Sturmian bounds for Li₃H₃¹¹⁺ as a 3-pointed star

Nuclei 1–3 (charge 1) are at height z = 0, 0.6 from the z axis, at azimuths 0°, 120° and 240°; nuclei 4–6 (charge 3) are at height z = 0, 1.2 from the z axis, at azimuths 60°, 180° and 300°. They are held fixed. An electron in ℝ³, at distances r₁, …, r₆ from them, has H = −½Δ − 1/r₁ − 1/r₂ − 1/r₃ − 3/r₄ − 3/r₅ − 3/r₆ in atomic units. We enclose its ground energy E.

Bounds are rounded outwards (lower ones down, upper ones up), and the ratios Mv/v up for E's lower bound and down for its upper one. Gaps and percentages of −E come from the printed bounds.

The point group D₃h makes the sites within {1–3} and {4–6} equivalent. The table gives the distances Rᵢⱼ, the potential of the other charges Zⱼ, and ⟨H⟩ (rounded up) in each nucleus's own 1s orbital. Distances, overlaps and matrices are shown rounded, but used unrounded.
site | to 1 | to 2 | to 3 | to 4 | to 5 | to 6 | Σ Zⱼ/Rᵢⱼ | 1s energy
1 | 0 | 1.04 | 1.04 | 1.04 | 1.8 | 1.04 | 9.36 | −7.77
4 | 1.04 | 1.04 | 1.8 | 0 | 2.08 | 2.08 | 5.37 | −9.85
Site 4 gives E ≤ −9.85, and merging all 12 units of charge gives E ≥ −72.

In the inner product of −½Δ + k²/2, k/rᵢ = Σₙ Pᵢₙ/n, where Pᵢₙ projects on the n² Sturmians of shell n about site i (hydrogen orbitals, all with exponent k). So H ≥ −k²/2 exactly when K = Σ ZᵢPᵢₙ/n is at most k (Birman–Schwinger). Past shell N, replacing 1/n by 1/(N+1) raises K and gives a lower bound on E, while replacing it by 0 gives an upper bound. As Σₙ Pᵢₙ = 1, either leaves a finite matrix.

For N = 1, K ≤ 6 + ½Σ ZᵢPᵢ₁, and that sum's nonzero eigenvalues are those of Mᵢⱼ = S(Rᵢⱼ)Zⱼ, with the overlap S(R) = (1+kR)e^(−kR). For a positive v, the top one lies between the least and greatest (Mv)ᵢ/vᵢ (Collatz–Wielandt). At k = 7.6, S(1.04) = 0.0033 and the rest are under 0.0005. With v = 1 the greatest ratio is 3.007. So K ≤ 6 + 3.007/2 ≤ 7.6, and E ≥ −28.88.
For the upper bound, K ≥ Σ ZᵢPᵢ₁. At k = 3.2, S(1.04) = 0.156, S(1.8) = 0.021 and S(2.08) = 0.0099. Here are M, with its columns summed over equivalent sites, and a v:
M | 1–3 | 4–6 | v | Mv/v
1 | 1.311 | 0.997 | 1 | 3.305
4 | 0.332 | 3.059 | 2 | 3.225
So K reaches 3.225 ≥ 3.2, and E ≤ −5.12.

For N = 2, K ≤ 4 + Σ Zᵢ(2Pᵢ₁/3 + Pᵢ₂/6). The ground state is positive, hence symmetric, which leaves 6 functions: the 1s, the 2s and the 2p that points away from the centroid, each summed over equivalent sites and divided by the root of their number. With w = kR, overlaps along a bond are e^(−w) times −2w²/3 (1s, 2s), 1+w−2w²/3+w³/3 (2s, 2s), 2w(1+w)/3 (1s, facing 2p), w(1+w−w²)/3 (2s, facing 2p), 1+w−w³/3 (parallel 2pσ) and 1+w+w²/3 (2pπ). At k = 6.1, let G be the Gram matrix, and d be 6.1 − 4 divided by 2Zᵢ/3 or Zᵢ/6. Then G ≤ diag(d) proves K ≤ k.
G | 1s on 1–3 | 2s on 1–3 | 2p on 1–3 | 1s on 4–6 | 2s on 4–6 | 2p on 4–6 | d
1s on 1–3 | 1.026 | −0.095 | −0.095 | 0.026 | −0.096 | −0.096 | 3.15
2s on 1–3 | −0.095 | 1.231 | 0.212 | −0.096 | 0.238 | 0.219 | 12.6
2p on 1–3 | −0.095 | 0.212 | 1.224 | −0.001 | 0.007 | 0.044 | 12.6
1s on 4–6 | 0.026 | −0.096 | −0.001 | 1.000 | −0.001 | −0.001 | 1.05
2s on 4–6 | −0.096 | 0.238 | 0.007 | −0.001 | 1.004 | 0.003 | 4.2
2p on 4–6 | −0.096 | 0.219 | 0.044 | −0.001 | 0.003 | 1.003 | 4.2
diag(d) − G has the positive pivots 2.12, 11.4, 11.4, 0.0488, 3.19 and 3.19, so E ≥ −18.605.

More shells, with k tuned, give these bounds in interval arithmetic. Only functions invariant under D₃h are needed, as the ground state is positive.
N | functions | tail 12/(N+1) | lower | upper | gap/(−E) | time
1 | 2 | 6 | −28.2 | −5.1 | 218% | 10 ms
2 | 6 | 4 | −18.1 | −6.4 | 110% | 10 ms
3 | 14 | 3 | −14.0 | −8.0 | 57% | 10 ms
4 | 26 | 12/5 | −12.2 | −9.3 | 27% | 10 ms
6 | 68 | 12/7 | −10.97 | −10.27 | 6.6% | 20 ms
8 | 140 | 4/3 | −10.76 | −10.45 | 2.9% | 30 ms
12 | 406 | 12/13 | −10.67 | −10.55 | 1.1% | 0.1 s
16 | 888 | 12/17 | −10.638 | −10.592 | 0.43% | 0.8 s
20 | 1650 | 4/7 | −10.630 | −10.604 | 0.25% | 2.9 s
From N = 12 to 20 the gap falls like N^−3.0. The upper bound passes site 4's −9.85 by N = 6. An uncertified Ritz calculation in 321 Gaussians gives −10.619.

A cut only misprices the weight beyond it. Here, uncertified, are the N = 20 trial state's weights ⟨Pᵢₙ⟩ in percent, the Gaussians' ⟨1/rᵢ⟩ = −∂E/∂Zᵢ, and the same derivative of the N = 2 lower bound.
site | n=1 | 2 | 3 | 4 | 5 | n>5 | ⟨1/rᵢ⟩ | at N=2
1 | 10.8 | 22.5 | 27.9 | 15.5 | 9.7 | 13.6 | 1.13 | 2.00
4 | 18.6 | 9.9 | 11.8 | 15.9 | 15.9 | 27.9 | 1.13 | 3.32
So ⟨−½Δ⟩ ≈ −10.62 + 3×1.13 + 9×1.13 ≈ 2.9. Cutting only some sites from 16 shells to 2 drops the lower bound from −10.64 to −15.14 for {4–6} (42% of −E) and −11.44 for {1–3} (7.5%).

Taking one nucleus away, with the others fixed, releases its repulsion less the rise in E:
removed | N | new E | repulsion lost | net energy released
1 | 12 | [−9.74, −9.60] | [9.364, 9.365] | [8.33, 8.51]
4 | 12 | [−8.848, −8.756] | [16.100, 16.101] | [14.22, 14.35]
Losing nucleus 4 provably releases most among these.